Entropy of the six-colouring problem on the square lattice

The infinite square lattice has a site at each integer (x,y). Bonds join sites that differ by (1,0) or (0,1). Each site has one of the colours a, b, c, d, e, f, and δᵢⱼ is 1 for equal colours and 0 otherwise. The Boltzmann weight has a factor (1 − δᵢⱼ) for each bond. Bound κ = lim Z^(1/N), where Z sums these weights on a rectangle of N sites with free boundaries. The entropy per site is ln κ.

Bounds are rounded outwards (lower ones down, upper ones up). Gaps and percentages come from the printed numbers.

Let λₙ and μₙ be the growth factors of Z per row on an open strip and on a cylinder, with rows of n sites. Building Z column by column instead uses a matrix S that is symmetric, because the weights are mirror symmetric. Rayleigh's principle for S, with half of a strip as trial vector, gives κ^(n−m) ≥ λₙ/λₘ for odd m < n, and tr Sⁿ gives κⁿ ≤ μₙ for even n (Calkin–Wilf).

Each growth factor is the top eigenvalue of a transfer matrix T. Rows equivalent under spatial symmetry or any permutation of the states form one class. Entry (i, j) sums the weights of all rows of class j that can follow one of class i. Rows that are forbidden, or that nothing can follow, are left out.

Strip of 1, on a alone: λ₁ = 5.
Strip of 2, on ab alone: λ₂ = 21. Closing it changes nothing, so μ₂ = λ₂.
Strip of 3, on aba, abc: T = [21 68; 17 71], so λ₃ = 46 + √1781 ≈ 88.202.
Cylinder of 3, on abc alone: μ₃ = 71.
Strip of 4, on abab, abac, abca, abcd: T = [21 136 52 168; 17 127 55 174; 13 110 71 174; 14 116 58 181] maps (2, 2, 2, 2) to (754, 746, 736, 738), so 736/2 ≤ λ₄ ≤ 754/2. Numerically, λ₄ ≈ 370.46.
Cylinder of 4, on abab, abac, abcd: T = [21 136 168; 17 127 174; 14 116 181] has the characteristic factor x² − 328x + 4279, so μ₄ = 164 + 3√2513 ≈ 314.39.

Each eigenvalue lies between a Rayleigh quotient and the largest ratio (Tv)ᵢ/vᵢ of a positive vector (Collatz–Wielandt), and what follows uses those enclosures unrounded, or the exact values. The table takes the best m, and gives the least gap so far in ln κ over the entropy, Δ ≈ 1.44 per site. The times at n = 3 and 5 include finding μₙ.
n | m | κ ≥ | κ ≤ | gap/Δ | time
2 | 1 | 4.2000 | 4.5826 | 6.1% | <0.01 s
3 | 1 | 4.2000 | – | 6.1% | 0.01 s
4 | 3 | 4.2000 | 4.2109 | 0.18% | 0.04 s
5 | 3 | 4.2000 | – | 0.18% | 0.3 s
6 | 5 | 4.20009 | 4.20058 | 0.0081% | 3 s
7 | 5 | 4.20009 | – | 0.0081% | 3 s

Parity matters here: μ₃^(1/3) = 4.141 is below κ.

Altogether 4.20009 ≤ κ ≤ 4.20058, so 1.43510 ≤ ln κ ≤ 1.43523. Averaging each interaction independently, like Pauling, gives κ ≈ 6 × (5/6)² = 4.1667, whose logarithm lies 0.55% of Δ below the lower bound.